Li₂⁵⁺ at a bond length of 10, lowest δu state: from a local energy fitted at a few configurations to a proof

An electron moves around two fixed nuclei on the z axis: A, of charge 3, at z = −5, and B, of charge 3, at z = 5. Its distances are a from A and b from B. E is the lowest level with angular momentum 2 about the z axis that is odd in z. In atomic units, without the constant Coulomb energy between A and B,
  H = −∇²/2 + V, with V = −3/a − 3/b.
A large variational calculation gives E ≈ −0.791023 (computed), and the continuum for this symmetry starts at 0. The task is to prove a lower bound without a basis set.

The configurations are |a − b| ≤ 10 ≤ a + b. Let c = (a² + b² − 100)/(2ab), the cosine of the angle between the directions to A and B. Also z = (a² − b²)/20. The lowest state is unique and has no nodes beyond those that its symmetry forces, so it is χ times a function of a and b that is symmetric in a and b, where χ = (x + iy)²z. As ∇²χ = 0, ∇²(χf) = χΔf, where Δf = ∇²f + 2∇χ·∇f/χ. Then
  |∇a|² = 1, |∇b|² = 1, ∇a·∇b = c, Δa = 10/(az) + 8/a, Δb = 8/b − 10/(bz).

The local energy of φ = χ exp(−S) is
  W = Hφ/φ = V + ΔS/2 − |∇S|²/2.
For any state ψ of this form, integration by parts gives ⟨ψ|H − W|ψ⟩ = ∫|∇ψ − ψ∇φ/φ|²/2 ≥ 0, so E ≥ inf W (Barta's inequality). Here S must be finite inside the region. It may have cusps, but no kink across a surface, which would add a delta function to W. It is easy to choose the coefficients that maximize the lowest W on a sample of configurations, but that proves nothing, since the optimum tends to push W down wherever it is not sampled. So minimize W numerically to find a counterexample, a simple configuration where W is lower, add it to the sample, and optimize again. The coefficients are rounded one at a time, optimizing the rest again. Rounding can lower W a little. The final bound is a round number just below inf W, and its gap to E comes from the printed numbers. Where W can diverge, the constraint is that its leading coefficient is not negative. Limits are for ε → 0⁺.

Take S = α(a + b) + β(a − b)² + γ ln(5 + a + b), for which
  ∂S/∂a = α + 2β(a − b) + γ/(5 + a + b),
  ∂S/∂b = α − 2β(a − b) + γ/(5 + a + b),
  ΔS = 10α/(az) + 20β(a − b)/(az) − 10α/(bz) + 20β(a − b)/(bz) + 8α/a + 16β(a − b)/a + 8α/b − 16β(a − b)/b + 4β − 4βc + 10γ/(az(5 + a + b)) − 10γ/(bz(5 + a + b)) + 8γ/(a(5 + a + b)) + 8γ/(b(5 + a + b)) − 2γ/(5 + a + b)² − 2γc/(5 + a + b)².
The last two terms of S were picked by scanning about 10 simple ones, with constants sized from the variational wave function. That scan already optimized S over all configurations, and proved E ≥ −0.8057 with
  S = 0.588(a + b) − 0.021(a − b)² + 0.7 ln(5 + a + b).
Here the coefficients are found again from a sample, and the known optimum's gap to E sets how finely to round, and when to stop.

Begin with a sample of typical configurations, drawn at random from the variational wave function and moved to the nearest points of a coarse grid:
  a = 11, b = 3 (on the side of B): W ≈ −1.273 + 1.481α − 8.364β + 0.07389γ − (1.206α + 0.06348γ)² − (11.82β)²
  a = 10, b = 4 (on the side of B): W ≈ −1.05 + 1.2214α − 0.6β + 0.060962γ − (1.0954α + 0.057655γ)² − (10.733β)²
  a = 10, b = 2 (on the side of B): W ≈ −1.8 + 1.9833α − 13.8β + 0.11286γ − (1.0488α + 0.061695γ)² − (15.179β)²
  a = 13, b = 5 (on the side of B): W ≈ −0.83077 + 1.0222α − 4.2462β + 0.041187γ − (1.3127α + 0.057072γ)² − (8.4198β)²

Round 1. The best coefficients for the sample are about γ = −0.16, β = −0.0228 and α = 0.627, and the lowest W in it is then −0.7993.
A counterexample is a = 8.5, b = 1.5 (between A and B, on the side of B), where
  W = −392β² + 40α/17 − 188β/17 + 8γ/51 − 40/17.
With these coefficients that is −0.8544. Add it to the sample.

Round 2. The best coefficients for the sample are about γ = 1.4, β = −0.0223 and α = 0.544, and the lowest W in it is then −0.8019.
A counterexample is a = 10, b = 3 (on the side of B), where
  W ≈ −1.3 + 1.4769α − 4.7β + 0.078502γ − (1.0724α + 0.059577γ)² − (12.907β)².
With these coefficients that is −0.8093. Add it to the sample.

Round 3. The best coefficients for the sample are about γ = 0.58, β = −0.0213 and α = 0.5953, and the lowest W in it is then −0.8036.
A counterexample is a = 8.7, b = 1.3 (between A and B, on the side of B), where
  W ≈ −2.6525 + 2.6525α − 17.05β + 0.17683γ − (20.93β)².
With these coefficients that is −0.8065. Add it to the sample.

Round 4. The best coefficients for the sample are about γ = 0.62, β = −0.0213 and α = 0.594, and the lowest W in it is then −0.8041.
A counterexample is a = 11.4, b = 4 (on the side of B), where
  W ≈ −1.01316 + 1.20848α − 4.22895β + 0.0556251γ − (1.22636α + 0.0601155γ)² − (10.4238β)².
With these coefficients that is −0.8064. Add it to the sample.

Round 5. The best coefficients for the sample are about γ = 0.85, β = −0.021 and α = 0.578, and the lowest W in it is then −0.8042.
A counterexample is a = 10.5, b = 3 (on the side of B), where
  W ≈ −1.2857 + 1.4791α − 6.5476β + 0.076138γ − (1.1426α + 0.061763γ)² − (12.5β)².
With these coefficients that is −0.8057. Add it to the sample.

Round 6. The best coefficients for the sample are about γ = 0.63, β = −0.021 and α = 0.5922, and the lowest W in it is then −0.8054.
No configuration is much lower now. With S = 0.5922(a + b) − 0.021(a − b)² + 0.63 ln(5 + a + b), the inequality W ≥ −0.806, with its denominators cleared, was verified rigorously for all configurations by Bernstein subdivision. That proves E ≥ −0.806, which leaves a gap of 0.015 to the computed E. This bound is worse than the −0.8057 that the scan had already proved. Without rounding, the lowest W in the sample could reach −0.8052 (computed). So no coefficients can give more than about that, and the rest of the gap needs more terms.